Weighted Anderson clusters for the spin-1 Heisenberg J₁–J₂–J₃ chain

Each site n ∈ ℤ has a spin Sₙ of length 1 (ħ = 1), and

H = Σₙ [Sₙ·Sₙ₊₁ + Sₙ·Sₙ₊₂ + Sₙ·Sₙ₊₃].

Bound the ground-state energy per site, e, by sharing each coupling among its copies in a finite cluster, equally and then optimally.

Gaps come from the printed, rounded bounds.

If the translates of K add up to H, then e is at least K's lowest level. All bounds are verified and rounded outwards. On S₁…S₄, equal shares give

K = (1/3) (S₁·S₂ + S₂·S₃ + S₃·S₄) + (1/2) (S₁·S₃ + S₂·S₄) + S₁·S₄.

For total spin 0, with S₁ + S₂ of length 0, 1 or 2, the matrix is [[−4/3, 2√3/9, 0], [2√3/9, −11/6, √15/18], [0, √15/18, −17/6]]. The sectors of K begin at −(6 + √7)/3 ≈ −2.882 for total spin 0 (3 multiplets), −2.501 for 1 (6), −1.715 for 2 (6), 0.146 for 3 (3) and 3 for 4 (1). So e ≥ −2.882.

The lowest multiplet has ⟨S₁·S₂⟩ = 0.89, ⟨S₂·S₃⟩ = −1.75 and ⟨S₃·S₄⟩ = 0.89. To first order, moving part of a positive coupling to a copy with a higher mean raises the level. Optimizing and rounding gives

K = 0.45 S₁·S₂ + 0.1 S₂·S₃ + 0.45 S₃·S₄ + 0.5 S₁·S₃ + 0.5 S₂·S₄ + S₁·S₄.

The sectors of K begin at −2.265 for total spin 0, −2.348 for 1, −1.903 for 2, 0.049 for 3 and 3 for 4. So e ≥ −2.348. This cluster's −2.327 in the table below uses the shares before rounding.

Matrix-product states of bond dimension χ give e ≤ −1.249 (χ = 2), −1.429 (χ = 4), −1.587 (χ = 8), −1.654 (χ = 16), −1.687 (χ = 32) and −1.693 (χ = 48). The table has each cluster's lower bound with equal shares, that level's total spin, and the bound with optimized shares. A gap is the distance to −1.693 as a fraction of |e| ≈ 1.693.

cluster | states | equal shares | total spin | gap | optimized | gap | time
S₁…S₄ | 81 | −2.882 | 0 | 70% | −2.327 | 37% | 0.01 s
S₁…S₅ | 243 | −2.360 | 0 | 39% | −2.307 | 36% | 0.04 s
S₁…S₆ | 729 | −2.309 | 0 | 36% | −2.042 | 21% | 0.1 s
S₁…S₇ | 2187 | −2.060 | 1 | 22% | −1.857 | 9.7% | 0.5 s
S₁…S₈ | 6561 | −2.010 | 0 | 19% | −1.837 | 8.5% | 1 s
S₁…S₉ | 19683 | −1.993 | 0 | 18% | −1.830 | 8.1% | 4 s

So −1.830 ≤ e ≤ −1.693. The lower bound comes from the row S₁…S₉, by a separate certificate that is not printed. Optimized, S₁…S₇ already beats the −1.993 of nine spins with equal shares. On S₁…S₇ optimizing gains 0.203. With the rest kept equal, reweighting Sₙ·Sₙ₊₁ alone recovers 69% of the unrounded gain; Sₙ·Sₙ₊₂ alone, 44%; Sₙ·Sₙ₊₃ alone, 36% (separate gains need not add up).

On S₁…S₉, the rounded shares below, listed from left to right, prove e ≥ −1.831. This cluster's −1.830 in the table above uses the shares before rounding. At the optimum, some state of the lowest level gives all copies of a term one mean. The means are uncertified.

term | copies' means at equal shares | new shares | common mean at the optimum | trial state
Sₙ·Sₙ₊₁ | −0.10, −0.34, 0.75, 0.05, 0.05, 0.75, −0.34, −0.10 | 0.08, 0.06, 0.19, 0.17, 0.17, 0.19, 0.06, 0.08 | 0.239 | 0.238
Sₙ·Sₙ₊₂ | −1.43, −0.89, −0.49, −1.04, −0.49, −0.89, −1.43 | 0.04, 0.18, 0.12, 0.32, 0.12, 0.18, 0.04 | −1.013 | −1.011
Sₙ·Sₙ₊₃ | −0.96, −1.17, −1.27, −1.27, −1.17, −0.96 | 0.17, 0.11, 0.22, 0.22, 0.11, 0.17 | −1.055 | −0.921

Periodic rings have the uncertified energies per site −1.5000 for 8 sites (above [−1.830, −1.693]), −1.7748 for 9 (inside) and −1.8196 for 10 (inside).

With coupling J on Sₙ·Sₙ₊₃, the cluster S₁…S₄ has these rounded best shares. The upper bounds use χ ≤ 16.

J | equal-share bound | shares of Sₙ·Sₙ₊₁ | Sₙ·Sₙ₊₂ | e ≥ | e ≤
0.25 | −2.024 | 0.31, 0.38, 0.31 | 0.5, 0.5 | −2.001 | −1.419
0.5 | −2.108 | 0.375, 0.25, 0.375 | 0.5, 0.5 | −2 | −1.406
1.5 | −3.800 | 0.5, 0, 0.5 | 0.5, 0.5 | −3 | −2.161
2 | −4.761 | 0.5, 0, 0.5 | 0.5, 0.5 | −4 | −2.796